A one-dimensional cluster A₂BC with contact forces

The real line holds two bosons A of mass 4, one particle B of mass 3 and one particle C of mass 3. H = Σpᵢ²/2mᵢ + Σgᵢⱼδ(xᵢ − xⱼ) over six pairs (ħ = 1), where g(AA) = 1, g(AB) = −4, g(AC) = −2 and g(BC) = −1. Is A₂BC stable, and where is the bottom E of its spectrum?

Decimal bounds, including those on the margin of stability, are rounded outwards (lower ones down, upper ones up). Percentages come from the printed bounds.

A pair of reduced mass μ has the cusp exp(−κ|x|), with κ = −μg: κ(AA) = −1 × 2 = −2, κ(AB) = 4 × 12/7 = 48/7, κ(AC) = 2 × 12/7 = 24/7 and κ(BC) = 1 × 3/2 = 3/2. So AB is bound at −½ × 48/7 × 4 = −96/7, AC is bound at −½ × 24/7 × 2 = −24/7 and BC is bound at −½ × 3/2 × 1 = −3/4.

Hall–Post: the internal kinetic energy is the sum of the pairs' relative ones with weights (mᵢ + mⱼ)/14, and each weight divides that pair's energy. Dropping the AA repulsion leaves E ≥ −2 × (96/7)/(1/2) − 2 × (24/7)/(1/2) − (3/4)/(3/7) = −1969/28 ≥ −70.3215.

Barta: E is at least the least Hψ/ψ of any positive ψ. The product ψ of the six cusps cancels every δ, and decays in each gap at the rate a = Σκ of the pairs spanning it. With vᵢ = −∂ᵢ ln ψ/mᵢ, the six orderings up to reflection have
ordering | a | v | Hψ/ψ = −Σ½mv² | probability
AABC | 58/7, 144/7, 117/14 | −29/14, −43/14, 57/14, 39/14 | −841/98 − 1849/98 − 9747/392 − 4563/392 = −12535/196 | 0.1239
AACB | 58/7, 144/7, 213/14 | −29/14, −43/14, 25/14, 71/14 | −841/98 − 1849/98 − 1875/392 − 15123/392 = −13879/196 | 0.0681
ABAC | 58/7, 137/14, 117/14 | −29/14, −1/2, 5/14, 39/14 | −841/98 − 3/8 − 25/98 − 4563/392 = −4087/196 | 0.2604
ABCA | 58/7, 137/14, 58/7 | −29/14, −1/2, 1/2, 29/14 | −841/98 − 3/8 − 3/8 − 841/98 = −3511/196 | 0.2627
ACAB | 58/7, 137/14, 213/14 | −29/14, −1/2, −19/14, 71/14 | −841/98 − 3/8 − 361/98 − 15123/392 = −10039/196 | 0.1431
BAAC | 213/14, 137/14, 117/14 | −71/14, 19/14, 5/14, 39/14 | −15123/392 − 361/98 − 25/98 − 4563/392 = −10615/196 | 0.1418
The least value, in AACB, proves E ≥ −13879/196 ≥ −70.8113. The probabilities go as 1/Πa, and averaging with their unrounded values gives E ≤ −37.8887.

The v need not be a gradient. Squaring ∂ᵢ + mᵢvᵢ proves E ≥ −max Σ½mv² whenever the separation speeds of two neighbours, before and after their exchange, add up to at least −2g: −2 for AA, 8 for AB, 4 for AC and 2 for BC. The optimum rounds to this, with v reversed and negated in mirror images.
ordering | v | Σ½mv²
AABC | −1.58, −2.58, 3.09, 2.48 | 41.85335
AACB | −1.46, −2.46, 1.3, 3.91 | 41.83355
ABAC | −3.25, −0.85, 1.48, 3.19 | 41.8537
ABCA | −3.37, −0.27, 0.73, 3.02 | 41.8633
ACAB | −2.34, −0.7, −0.46, 4.44 | 41.6798
BAAC | −4.41, 1.19, 0.19, 2.55 | 41.8303
In ABAC, for instance, AB has 2.4 + 5.6 = 8 with BAAC, BA has 2.33 + 5.67 = 8 with AABC and AC has 1.71 + 2.29 = 4 with ABCA. Hence E ≥ −41.8633.

For an upper bound, let the rate in a gap depend freely on the two groups that it separates: a = 10.2 for A–ABC, 13.9 for B–A₂C, 8.5 for C–A₂B, 19 for A₂–BC and 11.8 for AB–AC.
ordering | probability, rounded to sum to 1 | v | Σ½mv² | contacts Σga
AABC | 0.1486 | −2.55, −2.2, 3.5, 17/6 | 53.10 | 10.2 − 76 − 8.5 = −74.3
AACB | 0.0909 | −2.55, −2.2, 1.7, 139/30 | 59.22 | 10.2 − 38 − 13.9 = −41.7
ABAC | 0.2392 | −2.55, −8/15, 0.825, 17/6 | 26.83 | −40.8 − 47.2 − 17 = −105
ABCA | 0.1994 | −2.55, −8/15, 8/15, 2.55 | 26.86 | −40.8 − 11.8 − 20.4 = −73
ACAB | 0.1463 | −2.55, −8/15, −0.525, 139/30 | 46.18 | −20.4 − 23.6 − 55.6 = −99.6
BAAC | 0.1756 | −139/30, 0.525, 0.825, 17/6 | 46.16 | −55.6 + 11.8 − 17 = −60.8
The unrounded entries give E ≤ −39.8454, and sums of 3, 8 and 24 such functions, with identical particles told apart and then symmetrized, give −40.3289, −40.4831 and −40.5152 (0.92 s).

Against E ≤ −40.5152, relative gaps are 74% for Hall–Post, 75% for Barta and 3.2% for the unrounded v, whose bound is −41.8209 (10 ms). Dropping the AA repulsion lowers that to −45.943. Uncertified, the optimum's multipliers (and the trial state) give probability 0.196 (0.230) to ABAC, 0.156 (0.179) to ABCA and 0.193 (0.173) to BAAC, the trial state's three likeliest orderings, while ⟨δ⟩ is 3.46 (4.19) for AA, 7.69 (7.42) for AB, 5.16 (5.24) for AC and 4.93 (4.91) for BC.

The same bound on the fragments gives thresholds of at least −27.1410 for C + A₂B, at least −20.7984 for A + ABC, −120/7 for AB + AC, at least −6.4337 for B + A₂C and −3/4 for A₂ + BC. So A₂BC is stable, by at least 13.3742, or about 33% of |E|.